Pair binding on a seven-site cluster with 16 bonds in the repulsive Hubbard model, over a range of U

The seven sites have one orbital each, and the 16 bonds are 1–2–…–7, 1–4, 1–6, 1–7, 2–4, 2–5, 2–6, 2–7, 3–6, 4–6 and 4–7. The Hamiltonian is H = −t Σ hᵢⱼ + U Σ nᵢ↑nᵢ↓, where hᵢⱼ = Σσ (c†ᵢσ cⱼσ + h.c.) hops along a bond. Here t = 1, so energies are in units of t.

E(N) is the lowest energy of this finite model with N electrons, and Δ = E(12) + E(10) − 2E(11) is negative when a pair binds. What is its sign throughout 2 ≤ U ≤ 6?

Lower bounds are rounded down, intervals where Δ's sign is proved are rounded inwards, and those that contain a change of sign outwards. Percentages come from the printed intervals.

The one-electron levels are −4.817, −0.531, 0, 1 (three times) and 2.348, so 11 free electrons leave an open shell, with five in the three orbitals at 1. Values on a grid prove nothing in between, but each E is a minimum of functions linear in U, and so is concave. It therefore lies above the chord through any two lower bounds, between their points, and below the straight line ⟨H(U)⟩ of any one trial state, whose slope is that state's number of doubly occupied sites. The lower bounds below come from verified Cholesky factorizations (the numbers of multiplets are 441 for N = 10, 147 for N = 11 and 49 for N = 12; 0.5 s in all), and the lines from the lowest state at each point, rounded upwards.

U | E(10) ≥ | line above E(10) | E(11) ≥ | line above E(11) | E(12) ≥ | line above E(12)
2 | −0.1775 | −6.5047 + 3.1637U | 2.6743 | −5.5853 + 4.1299U | 5.5217 | −4.6278 + 5.0749U
2.5 | 1.3966 | −6.438 + 3.134U | 4.7301 | −5.5104 + 4.0963U | 8.0563 | −4.6035 + 5.064U
3 | 2.9576 | −6.375 + 3.1109U | 6.7740 | −5.4663 + 4.0802U | 10.5860 | −4.5794 + 5.0552U
4 | 6.0512 | −6.2642 + 3.0789U | 10.8420 | −5.3879 + 4.0575U | 15.6342 | −4.534 + 5.0421U
5 | 9.1192 | −6.1735 + 3.0586U | 14.8917 | −5.3231 + 4.043U | 20.6715 | −4.4935 + 5.0331U
6 | 12.1705 | −6.0998 + 3.0451U | 18.9295 | −5.2697 + 4.0333U | 25.7011 | −4.458 + 5.0266U

The lines above E(11) from U = 5 and 6 meet at U ≈ 5.50515, at a height of 16.9342. The rival chord, under the mean of E(10) and E(12), is at 16.9364 there and clears both ends too, so Δ > 0 on that whole interval. Between U = 3 and 4, the chord under E(11) minus the line −5.4772 + 4.08305U above the mean of E(10) and E(12) goes from 0.00205 to −0.0130, which gives Δ < 0 from 3 up to 3.13. Between U = 5 and 4, the chord under the mean of E(10) and E(12) minus the line −5.3231 + 4.043U above E(11) goes from 0.00345 to −0.0062, which gives Δ > 0 from 5 down to 4.65. The points were chosen one at a time, each near the middle of a stretch that was still open, skipping any where Δ is numerically near 0 at both ends. Using every interval's chords and the lines from its two ends, they decide this much:

point added | proved | share of the range left open
2 and 6 | Δ < 0 on (2, 2.03); Δ > 0 on (5.83, 6) | 95%
4 | Δ < 0 on (2, 2.05); Δ > 0 on (3.98, 4.05) and (5.57, 6) | 86%
3 | Δ < 0 on (2, 2.09) and (2.88, 3.13); Δ > 0 on (3.96, 4.05) and (5.57, 6) | 79%
5 | Δ < 0 on (2, 2.09) and (2.88, 3.13); Δ > 0 on (3.96, 4.12) and (4.65, 6) | 54%
2.5 | Δ < 0 on (2, 3.13); Δ > 0 on (3.96, 4.12) and (4.65, 6) | 34%

Δ changes sign somewhere in 3.13 ≤ U ≤ 3.96. Repulsion alone thus binds a pair here: at U = 2.5, two copies of the cluster gain at least 0.0067 (in units of t) by holding 10 and 12 electrons instead of 11 each.